Building the Kantorovich potential of four electrons on 11 sites of a kagome lattice

A finite lattice model has four electrons, at most one per site. Along two unit vectors at 60°, the sites are A (2,0), B (4,0), C (0,1), D (1,1), E (2,1), F (3,1), G (0,2), H (2,2), J (0,3), K (1,3), L (2,4):

     A   B
  C D E F
   G   H
    J K
         L

The Coulomb pair energy 100/r is rounded to w = 100, 58, 50, 38, 33, 29, 28, 25, 23 at squared distances r² = 1, 3, 4, 7, 9, 12, 13, 16, 19. The mean occupations are ρ = A 0.3, B 0.5, C 0.4, D 0.2, E 0.2, F 0.5, G 0.5, H 0.1, J 0.6, K 0.4, L 0.3. A plan is a mixture of configurations (lists of occupied sites) with these means, and V is the least mean repulsion of any plan. No quantum state with these occupations has less.

The pair energies are
   B  C   D   E   F   G   H   J   K  L
A 50 58 100 100  58  50  50  38  38 25
B    28  38  58 100  29  50  28  33 29
C       100  50  33 100  38  50  38 23
D           100  50 100  58  58  50 28
E               100  58 100  50  58 33
F                    38 100  38  50 38
G                        50 100  58 29
H                            58 100 50
J                               100 38
K                                   58

Given any potential u on the sites, call a configuration's repulsion minus its sum of u its net energy. If c is the lowest of the 330 net energies, averaging gives V ≥ c + Σ u_i ρ_i. Start from the Hartree potential Σ_{j≠i} w_ij ρ_j, rounded: u = A 193, B 154, C 184, D 253, E 251, F 194, G 217, H 252, J 193, K 206, L 128. The lowest is BDHJ, with c = 290 − 154 − 253 − 252 − 193 = −562, so V ≥ −562 + 776.6 = 214.6.

If every lowest configuration has at most k electrons in a set S, but ρ(S) > k, raising u on S by δ gains δ(ρ(S) − k), until a fuller configuration ties. Each step scans many sets for an S with a large gain. It lists the configurations that are lowest, then one that ties with them soonest and its present net energy.
1. S = BCFGJKL has ρ = 3.2 but gets 2 from BDHJ. BEGK has 3 there, at 294 − 154 − 251 − 217 − 206 = −534, so δ = 28. Now u = (193, 182, 212, 253, 251, 222, 245, 252, 221, 234, 156), c = −618, V ≥ 248.2.
2. S = ABFGJL has ρ = 2.7 but gets 2 from BDHJ, BEGK. AFGK has 3 there, at 292 − 193 − 222 − 245 − 234 = −602, so δ = 16. Now u = (209, 198, 212, 253, 251, 238, 261, 252, 237, 234, 172), c = −650, V ≥ 259.4.
3. S = ACDEGJ has ρ = 2.2 but gets 2 from AFGK, BDHJ, BEGK, DFJL. BCEJ has 3 there, at 264 − 198 − 212 − 251 − 237 = −634, so δ = 16. Now u = (225, 198, 228, 269, 267, 238, 277, 252, 253, 234, 172), c = −682, V ≥ 262.6.
4. S = BCFGJKL has ρ = 3.2 but gets at most 3 from AFGK, BCEJ, BDHJ, BEGK, DFJL. CFJL has 4 there, at 220 − 228 − 238 − 253 − 172 = −671, so δ = 11. Now u = (225, 209, 239, 269, 267, 249, 288, 252, 264, 245, 183), c = −715, V ≥ 264.8.
5. S = ABCDGJKL has ρ = 3.2 but gets 3 from AFGK, BCEJ, BEGK, CFJL, DFJL. ABGK has 4 there, at 258 − 225 − 209 − 288 − 245 = −709, so δ = 6. Now u = (231, 215, 245, 275, 267, 249, 294, 252, 270, 251, 189), c = −733, V ≥ 266.
6. S = GJ has ρ = 1.1 but gets 1 from ABGK, AFGK, BCEJ, BEGK, CFJL, DFJL. BEGJ has 2 there, at 323 − 215 − 267 − 294 − 270 = −723, so δ = 10. Now u = (231, 215, 245, 275, 267, 249, 304, 252, 280, 251, 189), c = −743, V ≥ 267.
7. S = CDG has ρ = 1.1 but gets 1 from ABGK, AFGK, BCEJ, BEGJ, BEGK, CFJL, DFJL. BDGK has 2 there, at 308 − 215 − 275 − 304 − 251 = −737, so δ = 6. Now u = (231, 215, 251, 281, 267, 249, 310, 252, 280, 251, 189), c = −749, V ≥ 267.6.
8. S = H has ρ = 0.1 but gets none from ABGK, AFGK, BCEJ, BDGK, BEGJ, BEGK, CFJL, DFJL. BCHJ has 1 there, at 252 − 215 − 251 − 252 − 280 = −746, so δ = 3. Now u = (231, 215, 251, 281, 267, 249, 310, 255, 280, 251, 189), c = −749, V ≥ 267.9.

The lowest configurations can now be mixed into ρ, and such a plan attains the bound:
probability | configuration | repulsion | sum of u
0.2 | AFGK | 58 + 50 + 38 + 38 + 50 + 58 = 292 | 1041
0.2 | CFJL | 33 + 50 + 23 + 38 + 38 + 38 = 220 | 969
0.1 | ABGK | 50 + 50 + 38 + 29 + 33 + 58 = 258 | 1007
0.1 | BCEJ | 28 + 58 + 28 + 50 + 50 + 50 = 264 | 1013
0.1 | BCHJ | 28 + 50 + 28 + 38 + 50 + 58 = 252 | 1001
0.1 | BDGK | 38 + 29 + 33 + 100 + 50 + 58 = 308 | 1057
0.1 | BEGJ | 58 + 29 + 28 + 58 + 50 + 100 = 323 | 1072
0.1 | DFJL | 50 + 58 + 28 + 38 + 38 + 38 = 250 | 999
Hence V = 0.2·292 + 0.2·220 + 0.1·258 + 0.1·264 + 0.1·252 + 0.1·308 + 0.1·323 + 0.1·250 = 267.9, which is 120.22 below the mean field, Σ_{i<j} w_ij ρ_i ρ_j = 388.12. Relative to that 120.22, the gap was 44% initially, 7.1% after step 2, 2.6% after step 4, 0.75% after step 6 and 0.25% after step 7.

Other starting points would have given:
trial potential | u, rounded | lowest | V ≥ | gap
zero | 0, 0, 0, 0, 0, 0, 0, 0, 0, 0, 0 | BCJL | 196 | 60%
the Fermi–Amaldi potential, 3/4 of Σ_{j≠i} w_ij ρ_j | 145, 115, 138, 190, 188, 145, 163, 189, 145, 155, 96 | BDHJ | 233.5 | 29%
the potential of ρ less the one unit of charge nearest the site (its own first) | 135, 104, 124, 173, 171, 144, 167, 162, 153, 146, 92 | DFJL | 248.4 | 16%